Is there a gap in a qubit chain with the moves 0010 ↔ 1000 and 0110 ↔ 1010?

Each site of an infinite chain has the states |0⟩, |1⟩, and H = Σhᵢ, where hᵢ acts on 4 consecutive sites as P₁ + P₂ + P₃, with orthogonal projectors on
P₁: 3|0010⟩ − 2|1000⟩
P₂: 2|0110⟩ + |1010⟩
P₃: the span of |0001⟩, |0111⟩, |1101⟩
Bound Δ, the infimum of the positive spectrum over all finite defects and domain walls between zero-energy states.

All bounds are rounded outwards (lower ones down, upper ones up). The percentage width comes from the printed bounds, as does the percentage after “at least”, which is rounded down.

The moves conserve the count N(1). Up to period 3, the repeating patterns on which no term acts are 0 and 1.

Upper bounds. H maps a finite defect in such patterns only to other shapes and positions of it, and any positive level among these is at least Δ (z is the Bloch phase per step, tried at ±1). A search of hundreds of defects for low levels gave these examples:
- …111 000 111… and …111 0010 111… form a closed class, which stays in place. On it 13H = [[30,−6], [−6,22]]. Here the lowest level is (26 − 2√13)/13 ≤ 1.446.
- …000 1 000… only hops, in steps of 2. On it 13H = 26 − 6z − 6z⁻¹. At z = 1 this is 14/13.
- …111 00 111… cannot move. On it H = 1.
- …111 000… reaches more than 1000 shapes. Keeping 3, 10, 40, 200, 1000 of them, always adding the narrowest neighbour (widths up to 5, 6, 8, 11, 13), and minimizing ⟨H²⟩/⟨H⟩, which ignores zero modes, gives Δ ≤ 0.122, 0.0978, 0.0566, 0.05377, 0.05370.

On 5 sites, h₁+h₂ splits the strings on which it acts into connected classes:
00001 (and 7 more with this spectrum): 1
00010 01000: [[22,−6], [−6,4]]/13, characteristic polynomial 13x² − 26x + 4, eigenvalues (13 − 3√13)/13, (13 + 3√13)/13
00100 10000 (and 3 more with this spectrum): [[9,−6], [−6,4]]/13, eigenvalues 0, 1
00101 10001: [[9,−6], [−6,17]]/13, characteristic polynomial 13x² − 26x + 9, eigenvalues (13 − 2√13)/13, (13 + 2√13)/13
01101 10101: [[9,2], [2,1]]/5, characteristic polynomial 5x² − 10x + 1, eigenvalues (5 − 2√5)/5, (5 + 2√5)/5
10110 11010: [[4,2], [2,6]]/5, characteristic polynomial 5x² − 10x + 4, eigenvalues (5 − √5)/5, (5 + √5)/5

On 7 sites, h₁+h₂+h₃+h₄ has these lowest classes:
0000010 0001000 0100000: [[22,−6,0], [−6,26,−6], [0,−6,4]]/13, characteristic polynomial 169x³ − 676x² + 692x − 104, eigenvalues 0.181, 1.42, 2.40
0000100 0010000 1000000: [[22,−6,0], [−6,13,−6], [0,−6,4]]/13, characteristic polynomial (x − 1)(169x² − 338x + 16), eigenvalues (13 − 3√17)/13, 1, (13 + 3√17)/13
the 9 strings connected to 0000110: eigenvalues 0.0501, 0.169, 0.798, 1.09, …
0001100 0010100 0100100 0110000 1000100 1010000: [[117,26,0,0,0,0], [26,58,0,0,−30,0], [0,0,45,−30,0,0], [0,0,−30,72,0,26], [0,−30,0,0,130,−30], [0,0,0,26,−30,33]]/65, characteristic polynomial (65x² − 130x + 49)(845x⁴ − 4225x³ + 6580x² − 3200x + 288), eigenvalues 0.115, (65 − 4√65)/65, 0.673, (65 + 4√65)/65, …
the 12 strings connected to 0010110: eigenvalues 0.0864, 0.355, 0.586, 0.896, …
0011011 0101011: [[9,2], [2,1]]/5, characteristic polynomial 5x² − 10x + 1, eigenvalues (5 − 2√5)/5, (5 + 2√5)/5
0101100 0110100 1001100 1010100: [[4,2,0,0], [2,10,0,2], [0,0,4,2], [0,2,2,2]]/5, characteristic polynomial 125x⁴ − 500x³ + 600x² − 240x + 16, eigenvalues 0.0826, 0.686, 1.02, 2.21

Lower bounds. Let εₘ be the least nonzero level of m consecutive terms with open ends. Terms more than 3 apart commute, so their products are ≥ 0, and ‖h‖ ≤ 1. Squaring the block and adding its translates, as Knabe did, then gives Δ ≥ (mεₘ − 3²)/(m − 3), which no length below makes positive. More flexibly, a semidefinite program makes Σᵢⱼhᵢhⱼ/(m − |i − j|) − γΣhᵢ/m + Y⊗1 − 1⊗Y ≥ 0 on the block, where Y acts on the excited states of m − 1 terms, within each class of strings that they connect. Over all translates Y cancels and only distant products are missing, so H² ≥ γH and Δ ≥ γ.
m | largest matrix | εₘ ≥ | in the class of | unknowns in Y | γ | seconds
4 | 12 | 0.0485 | 0000100 | 87 | fails (≈ −0.038) | 0.1
5 | 21 | 0.0500 | 00001100 | 300 | 0.0451 | 0.6
6 | 39 | 0.0502 | 000101100 | 1008 | 0.05313 | 2
7 | 72 | 0.0505 | 0001101100 | 3424 | 0.05344 | 16
8 | 135 | 0.0505 | 00101101100 | – | not run | 0.3
9 | 256 | 0.0505 | 001101101100 | – | not run | 0.7

What mattered at m = 6. Each version of that inequality is limited by a worst block state (uncertified), whose products at distance 0, 1, … add up to about the best γ, in units of its energy. With Y = 0 it has <1, 6, 15, 23, 56, ≈0% of its energy on successive terms, whereas Y forces equal shares.
version | % of its energy in the leading parts of h | products by distance | γ
Y = 0 | P₁: 76, P₃: 23, P₂: 1 | 1.000, −0.706, −0.209, −0.394, 0.003, ≈0 | none
no products beyond distance 3 | P₁: 75, P₃: 25, the rest: <1 | 1.0000, −0.6332, −0.2984, −0.0228 | 0.0456
full | P₁: 75, P₃: 25, the rest: <1 | 1.0000, −0.6370, −0.3082, −0.0080, 0.0016, 0.0048 | 0.05313

So 0.05344 ≤ Δ ≤ 0.05370, a width of 0.48% of the upper bound. The level ε₉ ≤ 0.0506, with ≈0, ≈0, ≈0, ≈0, 1, 7, 22, 43, 27% of its energy on successive terms (averaged over its degenerate states), lies at least 5.3% below Δ: the ends put it inside the bulk gap.